Ground-state bootstrap of a soft mode with three components

On the whole of ℝ³, with ħ = 1, H = ½(p_x² + p_y² + p_z²) + V and
  V = −2(x² + y² + z²) + 0.25(x² + y² + z²)² − 0.5(x²y² + x²z² + y²z²) + 0.25(x² + y² + z²)³.
Bound the ground energy E₀ on both sides.

Bounds, including derived ones, are rounded outwards (lower ones down, upper ones up). Widths and growth factors come from the printed numbers, and keep two significant digits.

Expanded, V = 0.25x⁶ + 0.75x⁴y² + 0.75x⁴z² + 0.75x²y⁴ + 1.5x²y²z² + 0.75x²z⁴ + 0.25y⁶ + 0.75y⁴z² + 0.75y²z⁴ + 0.25z⁶ + 0.25x⁴ + 0.25y⁴ + 0.25z⁴ − 2x² − 2y² − 2z². The ground state is invariant under z → −z, y → −y, x → −x, (y, z) → (z, y) and (x, y) → (y, x). The partial derivatives of V are
  V_x = 1.5x⁵ + 3x³y² + 3x³z² + 1.5xy⁴ + 3xy²z² + 1.5xz⁴ + x³ − 4x
  V_y = 1.5x⁴y + 3x²y³ + 3x²yz² + 1.5y⁵ + 3y³z² + 1.5yz⁴ + y³ − 4y
  V_z = 1.5x⁴z + 3x²y²z + 3x²z³ + 1.5y⁴z + 3y²z³ + 1.5z⁵ + z³ − 4z
Stationarity, ⟨[H, O]⟩ = 0, gives
  O = xp_x: ⟨p_x²⟩ = 1.5⟨x⁶⟩ + 3⟨x⁴y²⟩ + 3⟨x⁴z²⟩ + 1.5⟨x²y⁴⟩ + 3⟨x²y²z²⟩ + 1.5⟨x²z⁴⟩ + ⟨x⁴⟩ − 4⟨x²⟩
So E₀ = ⟨ε⟩, with ε = x⁶ + 3x⁴y² + 3x⁴z² + 3x²y⁴ + 6x²y²z² + 3x²z⁴ + y⁶ + 3y⁴z² + 3y²z⁴ + z⁶ + 0.75x⁴ + 0.75y⁴ + 0.75z⁴ − 4x² − 4y² − 4z².

Every state has ⟨O†O⟩ ≥ 0, and the ground state also has ⟨O†[H, O]⟩ ≥ 0, as O cannot lower its energy. For O = ∂_x + W, with a polynomial W, these are ⟨P⟩ ≥ 0 and ⟨N⟩ ≥ 0, where
  P = xV_x + W² − W_x, N = ½V_xx − 2WV_x + 0.5|∇W|², and likewise in the other variables.

From below:
  O = ∂_x + 0.1x + 0.7x³ + 0.6xy² + 0.6xz²: P₁ = 1.99x⁶ + 3.84x⁴y² + 3.84x⁴z² + 1.86x²y⁴ + 3.72x²y²z² + 1.86x²z⁴ + 1.14x⁴ + 0.12x²y² + 0.12x²z² − 6.09x² − 0.6y² − 0.6z² − 0.1
  O = ∂_y + 0.1y + 0.6x²y + 0.7y³ + 0.6yz²: P₂ = 1.86x⁴y² + 3.84x²y⁴ + 3.72x²y²z² + 1.99y⁶ + 3.84y⁴z² + 1.86y²z⁴ + 0.12x²y² + 1.14y⁴ + 0.12y²z² − 0.6x² − 6.09y² − 0.6z² − 0.1
  O = ∂_z + 0.1z + 0.6x²z + 0.6y²z + 0.7z³: P₃ = 1.86x⁴z² + 3.72x²y²z² + 3.84x²z⁴ + 1.86y⁴z² + 3.84y²z⁴ + 1.99z⁶ + 0.12x²z² + 0.12y²z² + 1.14z⁴ − 0.6x² − 0.6y² − 6.09z² − 0.1
  ε − 0.5P₁ − 0.5P₂ − 0.5P₃ = 0.005x⁶ + 0.15x⁴y² + 0.15x⁴z² + 0.15x²y⁴ + 0.42x²y²z² + 0.15x²z⁴ + 0.005y⁶ + 0.15y⁴z² + 0.15y²z⁴ + 0.005z⁶ + 0.18x⁴ − 0.12x²y² − 0.12x²z² + 0.18y⁴ − 0.12y²z² + 0.18z⁴ − 0.355x² − 0.355y² − 0.355z² + 0.15
This equals −0.18 + Σ vᵀGv, where the positive pivots of G's Gaussian elimination show that it is a sum of squares:
  v = (z², y², x², 1), G = [0.18864, 0.1454, 0.1454, −0.227105; 0.1454, 0.18864, 0.1454, −0.227105; 0.1454, 0.1454, 0.18864, −0.227105; −0.227105, −0.227105, −0.227105, 0.33], pivots ≈ 0.19, 0.077, 0.062, 0.0073
  v = (xz², xy², x³, x), G = [0.145928, 0.07, 0.00205, −0.1027; 0.07, 0.145928, 0.00205, −0.1027; 0.00205, 0.00205, 0.005, −0.00432; −0.1027, −0.1027, −0.00432, 0.09921], pivots ≈ 0.15, 0.11, 0.0050, 3.9×10⁻⁴
  v = (yz², y³, x²y, y), G = [0.145928, 0.00205, 0.07, −0.1027; 0.00205, 0.005, 0.002036, −0.00432; 0.07, 0.002036, 0.1459, −0.1027; −0.1027, −0.00432, −0.1027, 0.09921], pivots ≈ 0.15, 0.0050, 0.11, 3.7×10⁻⁴
  v = (z³, y²z, x²z, z), G = [0.005, 0.002036, 0.002036, −0.00432; 0.002036, 0.1459, 0.07, −0.1027; 0.002036, 0.07, 0.1459, −0.1027; −0.00432, −0.1027, −0.1027, 0.09921], pivots ≈ 0.0050, 0.15, 0.11, 3.6×10⁻⁴
Hence E₀ ≥ −0.18.

From above:
  O = ∂_x + 3x: N₄ = −9x⁶ − 18x⁴y² − 18x⁴z² − 9x²y⁴ − 18x²y²z² − 9x²z⁴ − 2.25x⁴ + 4.5x²y² + 4.5x²z² + 0.75y⁴ + 1.5y²z² + 0.75z⁴ + 25.5x² + 2.5
  O = ∂_y + 3y: N₅ = −9x⁴y² − 18x²y⁴ − 18x²y²z² − 9y⁶ − 18y⁴z² − 9y²z⁴ + 0.75x⁴ + 4.5x²y² + 1.5x²z² − 2.25y⁴ + 4.5y²z² + 0.75z⁴ + 25.5y² + 2.5
  O = ∂_z + 3z: N₆ = −9x⁴z² − 18x²y²z² − 18x²z⁴ − 9y⁴z² − 18y²z⁴ − 9z⁶ + 0.75x⁴ + 1.5x²y² + 4.5x²z² + 0.75y⁴ + 4.5y²z² − 2.25z⁴ + 25.5z² + 2.5
  −ε − 0.13N₄ − 0.13N₅ − 0.13N₆ = 0.17x⁶ + 0.51x⁴y² + 0.51x⁴z² + 0.51x²y⁴ + 1.02x²y²z² + 0.51x²z⁴ + 0.17y⁶ + 0.51y⁴z² + 0.51y²z⁴ + 0.17z⁶ − 0.6525x⁴ − 1.365x²y² − 1.365x²z² − 0.6525y⁴ − 1.365y²z² − 0.6525z⁴ + 0.685x² + 0.685y² + 0.685z² − 0.975
This equals −0.975 + Σ vᵀGv:
  v = (xz², xy², x³, x), G = [0.21, 0.17, 0.15, −0.3425; 0.17, 0.21, 0.15, −0.3425; 0.15, 0.15, 0.17, −0.32625; −0.3425, −0.3425, −0.32625, 0.685], pivots ≈ 0.21, 0.072, 0.052, 0.0071
  v = (yz², y³, x²y, y), G = [0.21, 0.15, 0.17, −0.3425; 0.15, 0.17, 0.15, −0.32625; 0.17, 0.15, 0.21, −0.34; −0.3425, −0.32625, −0.34, 0.685], pivots ≈ 0.21, 0.063, 0.059, 0.0094
  v = (z³, y²z, x²z, z), G = [0.17, 0.15, 0.15, −0.32625; 0.15, 0.21, 0.17, −0.34; 0.15, 0.17, 0.21, −0.34; −0.32625, −0.34, −0.34, 0.685], pivots ≈ 0.17, 0.078, 0.059, 0.012
Hence E₀ ≤ 0.975.

Give weight 1 to x, y and z and weight 3 to each momentum. Both conditions, for all O up to a total weight, and stationarity, for products of two such O, form a semidefinite program in the moments. Its least and greatest ⟨H⟩ bound E₀, and its duals are checked exactly. The width between the bounds is relative to the zero-point energy, E₀ − min V ≈ 1.99.

constraints | free moments | lower | upper | width | seconds
⟨V⟩ with position moments only | 6 | −1.9696 | none | — | 0.02
weight 3, without ⟨O†[H, O]⟩ ≥ 0 | 6 | −0.17 | none | — | 0.04
weight 3 (23 operators) | 8 | −0.17 | 0.91 | 0.54 | 0.06
weight 4 (47 operators) | 16 | 0.0134 | 0.13 | 0.059 | 0.1
weight 5 (86 operators) | 26 | 0.0191 | 0.040 | 0.011 | 0.4
weight 6 (150 operators) | 40 | 0.020304 | 0.02081 | 2.5×10⁻⁴ | 0.6
weight 7 (249 operators) | 61 | 0.02036999 | 0.02037065 | 3.3×10⁻⁷ | 2

Trial states give E₀ ≤ 0.13 (Hartree product) and E₀ ≤ 0.0203780 (24 oscillator states a variable). The bootstrap's upper bound passes the first at weight 5.

With constraints left out at weight 6, each bound's distance from the opposite end of the best interval, [0.02036999, 0.02037065], grows by the factor in brackets:

restriction | lower | upper
no product of two momenta | 0.02023 (×2.1) | 0.02099 (×1.4)
no O above weight 3 mixes variables | −0.007 (×410) | 0.81 (×1800)
no O above weight 3 mixes three variables | 0.02011 (×3.9) | 0.0233 (×6.7)
⟨O†O⟩ only without momenta | −0.63 (×9800) | 0.23 (×480)
⟨O†O⟩ only to weight 5 | 0.01957 (×12) | 0.0227 (×5.3)

The same constraints bound other means. The further columns are uncertified.

mean of | certified at weight 6 | a loose optimum at weight 3, without ⟨O†[H, O]⟩ ≥ 0 | Hartree product state
x² | [0.39701, 0.39798] | 0.48 | 0.37
x²y² | [0.13347, 0.13367] | 0.23 | 0.14
x⁴ | [0.38563, 0.38618] | 0.23 | 0.33
p_x² | [0.7561, 0.7579] | 0.86 | 0.76

The covariance of x² and y² is in [−0.02492, −0.02394], so they are anticorrelated. O = x − 0.11x³ − 0.09xy² − 0.09xz² has zero mean, ⟨O[H, O]⟩ ≤ 0.335 and ⟨O²⟩ ≥ 0.2776, so E₁ − E₀ ≤ 1.207 (diagonalization gives 1.198). The variance of x is at least 0.397, so the dipole sum rule makes its polarizability at least 4 × 0.397² ≥ 0.630.